Ground-state energy of a 1:2:1 mixture of parallel dipoles with Z = 3, 4 and 12 in 2 dimensions

Classical parallel dipoles of the species P, Q and R, with moments Z = 3, 4 and 12, fill a plane in the proportions 1:2:1. The pair energy is Z_i Z_j/r³. The dipoles are normal to the plane, and there is one per unit area on average. Bound E₀, the infimum of the energy per formula unit PQ₂R over all periodic arrangements, with any cell.

Bounds are rounded outwards (lower ones down, upper ones up). Gaps and other differences come from the printed bounds.

Write 1/r³ = (2/√π) ∫ √τ exp(−τr²) dτ. Each Gaussian is nonnegative and so is its transform, so it contributes at least the larger of 0 and ½[(529/4)π/τ − 185], from the mean density and ΣZ² = 185. They cross at τ = (529/740)π. Integrating gives Onsager's smearing bound, E₀ ≥ (4π/3) × 185 × (529/740)^(3/2) ≥ 468.3.

A crystal with the energy ε per particle at density 1 has ερ^(3/2) at density ρ. Coexisting crystals at equal pressure then have the mean energy ⟨ε^(2/5)⟩^(5/2), so the table gives ε^(2/5). It has the pure crystals and the best compounds tried (overall or for this composition), whose free parameters are tuned within a range.
formula | structure type | if unmixed | change | value, at most
P | triangular | – | – | 4.374208
Q | triangular | – | – | 5.506180
R | triangular | – | – | 13.260117
PR | checkerboard | 8.817163 | −0.055 | 8.762445
PQR | three-sublattice | 7.713502 | −0.040 | 7.673404
P₂R | double rows (b/a = 2.58) | 7.336178 | −0.066 | 7.270650
P₂R | centred honeycomb | 7.336178 | −0.053 | 7.283229
Q₂R | double rows (b/a = 2.43) | 8.090826 | −0.036 | 8.055326
P₄R | squares in squares | 6.151390 | −0.055 | 6.096634
Q₄R | squares in squares | 7.056967 | −0.032 | 7.024750
The lowest combination with the right composition is (1/2) P₂R + (1/2) Q₄R, with E ≤ 540.51. Here P₂R is c2mm with a = 1.541 and b/a = 2.58, P at (0, 0.298), R at (0, 0). Here Q₄R is p4mm with a = 2.222, R at (0, 0), Q at (0.209, 1/2).

More generally, replace each pair energy by a smooth h_ij(r) that is no larger. If the matrix of Fourier transforms ĥ_ij(k) is positive semidefinite, the sum of h over all pairs and self-pairs is a sum of squares over k, so keeping k = 0 alone gives E₀ ≥ [Σ n_i n_j ĥ_ij(0)/4 − Σ n_i h_ii(0)]/2, where n = 1, 2, 1. A semidefinite program takes h_ij as a Gaussian-smoothed pair energy plus a polynomial in r² times a Gaussian, and interval arithmetic verifies it. Its dual is the relaxed optimum, a set of neighbour shells (uncertified, and counted only above 0.02 neighbours) that no crystal need have. The table has the nearest shell of the pairs with R. Gaps are relative to the size of the upper bound.
method | R around P | R around Q | R around R | lower bound | gap | seconds (per Gaussian width)
Gaussians | – | – | – | 468.3 | 13% | –
degree 3 | 5.43 at 1.21 | 1.67 at 1.27 | – | 534.93 | 1.0% | 1.2
degree 7 | 3.03 at 1.14 | 2.33 at 1.19 | 7.74 at 2.18 | 538.09 | 0.45% | 2.9
degree 15 | 3 at 1.14 | 2.29 at 1.19 | 5.83 at 2.11 | 538.29 | 0.41% | 4.5
degree 25 | 2.99 at 1.13 | 2.29 at 1.19 | 5.78 at 2.11 | 538.30 | 0.41% | 11
So 538.30 ≤ E₀ ≤ 540.51. For comparison, P₂R has 2 P around P at 0.86, 2 R around P at 1.11 and 2 R around R at 1.54; Q₄R has 2 Q around Q at 0.91, 2 R around Q at 1.20 and 4 R around R at 2.22.

Do the species mix? For one species with Z = 1 at density 1, the same method proves an energy ε of at least 4.4463725 per particle. By scaling, a fully separated state, whatever its crystals, has E ≥ 4[Σ n (Z²ε)^(2/5)/4]^(5/2) ≥ 549.02, and the pure crystals above give E ≤ 549.03. The combination above is lower, so mixing saves between 8.51 and 10.73 per formula unit.